12 repelling beads joined by 13 springs

Classical beads a to l move in three dimensions. Each of the springs ab, bc, bj, cd, ce, ef, el, fg, fh, hi, hj, jk, kl has the energy r²/2, and each of the 66 pairs of beads adds −ln r, r being their distance. Springs can cross. Enclose the lowest energy E₀.

Bounds are rounded outwards (lower ones down, upper ones up), the best c down, and energies in other dimensions up. Gaps come from the printed bounds.

For any w > 0, −ln r ≥ m(w) − wr²/2 with m = (1 + ln w)/2, and equality at w = 1/r². Giving each pair a weight w leaves Σ m(w) plus a quadratic form in the positions, with the matrix Ω = L − L(w), where L is the springs' graph Laplacian and L(w) that of the weights. So Ω ⪰ 0 proves E₀ ≥ Σ m(w).

Equal weights. The degrees are 1, 3, 3, 1, 3, 3, 1, 3, 1, 3, 2, 2, and det(λ − L) = λ(λ − 2)(λ² − 3λ + 1)(λ² − 4λ + 2)(λ² − 5λ + 3)²(λ² − 7λ + 9). Its lowest nonzero root, 0.382, must cover the eigenvalue 12w of L(w), so w = 0.03183 (rounded down) and E₀ ≥ −80.77.

Paths. There are 13, 20, 21, 10, 2 pairs at graph distances D = 1, 2, 3, 4, 5. Try w = c/D². By Cauchy–Schwarz a pair's r² is at most D times the sum of r² along a shortest path, so it loads each spring there by c/D, shared equally among such paths. The loads, divided by c, are
bj ce ef hj: 1 + 4/2 + (19/3)/3 + 4/4 + 1/5 = 6.3111
bc fh: 1 + 4/2 + (16/3)/3 + 3/4 + 1/5 = 5.7278
el jk: 1 + 3/2 + (13/3)/3 + 2/4 = 4.4444
ab cd fg hi: 1 + 2/2 + 4/3 + 3/4 + 1/5 = 4.2833
kl: 1 + 2/2 + (7/3)/3 + 2/4 = 3.2778
Loads up to 1 keep Ω ⪰ 0, so c ≈ 0.1585. The unrounded c gives m ≈ −0.4212, −1.1143, −1.5198, −1.8075, −2.0306 and E₀ ≥ −81.82. Testing Ω directly allows c = 0.2316, for −69.29.

Free weights. E is convex in the Gram matrix of the beads, so its minimum in 11 dimensions is easy to find, and its unrounded distances give the best w, here rounded down.
pairs | D | r | w | m
ab cd fg hi | 1 | 2.011 | 0.247 | −0.1992
bc fh | 1 | 2.302 | 0.188 | −0.3357
bj ce ef hj | 1 | 2.709 | 0.136 | −0.4976
el jk | 1 | 1.897 | 0.277 | −0.1419
kl | 1 | 1.634 | 0.374 | 0.0083
ac bd fi gh | 2 | 3.843 | 0.0677 | −0.8463
aj de eg ij | 2 | 4.391 | 0.0518 | −0.9802
be cj eh fj | 2 | 3.781 | 0.0699 | −0.8303
bh cf | 2 | 5.125 | 0.038 | −1.1351
bk cl fl hk | 2 | 3.643 | 0.0753 | −0.7931
ek jl | 2 | 2.922 | 0.117 | −0.5728
ad gi | 3 | 4.658 | 0.046 | −1.0396
ae dj ei gj | 3 | 5.775 | 0.0299 | −1.2549
ah bi cg df | 3 | 6.808 | 0.0215 | −1.4199
ak dl gl ik | 3 | 5.334 | 0.0351 | −1.1748
bf ch | 3 | 5.619 | 0.0316 | −1.2273
bl ck fk hl | 3 | 4.128 | 0.0586 | −0.9185
ej | 3 | 3.021 | 0.109 | −0.6082
af bg ci dh | 4 | 7.555 | 0.0175 | −1.5228
ai dg | 4 | 8.255 | 0.0146 | −1.6134
al dk gk il | 4 | 6.005 | 0.0277 | −1.2932
ag di | 5 | 9.479 | 0.0111 | −1.7504
Ω has the diagonal 0.43, 2.049, 2.049, 0.43, 1.922, 2.049, 0.43, 2.049, 0.43, 1.922, 0.839, 0.839, and exact elimination finds only the positive pivots 0.430, 0.731, 1.38, 0.117, 0.645, 1.27, 0.09, 0.726, 0.004, 0.005, 0.01. So E₀ ≥ −63.156. Weights of 14 digits (0.01 s) give −63.096629, and with the best of 150 descents in 3D,
−63.096629 ≤ E₀ ≤ −63.096628.

Relative to the spring energy, which the virial theorem fixes at 33, the gap is 54% with equal weights, 57% with paths, 19% with the best c and under 0.0001% with free weights. The relaxed optimum spans 3 dimensions (numerically), with Σx² = 94.4, 32.9, 13.3 along its principal axes. The best energies found in 1D (−40.4447) and in 2D (−61.8151) obey the same bound.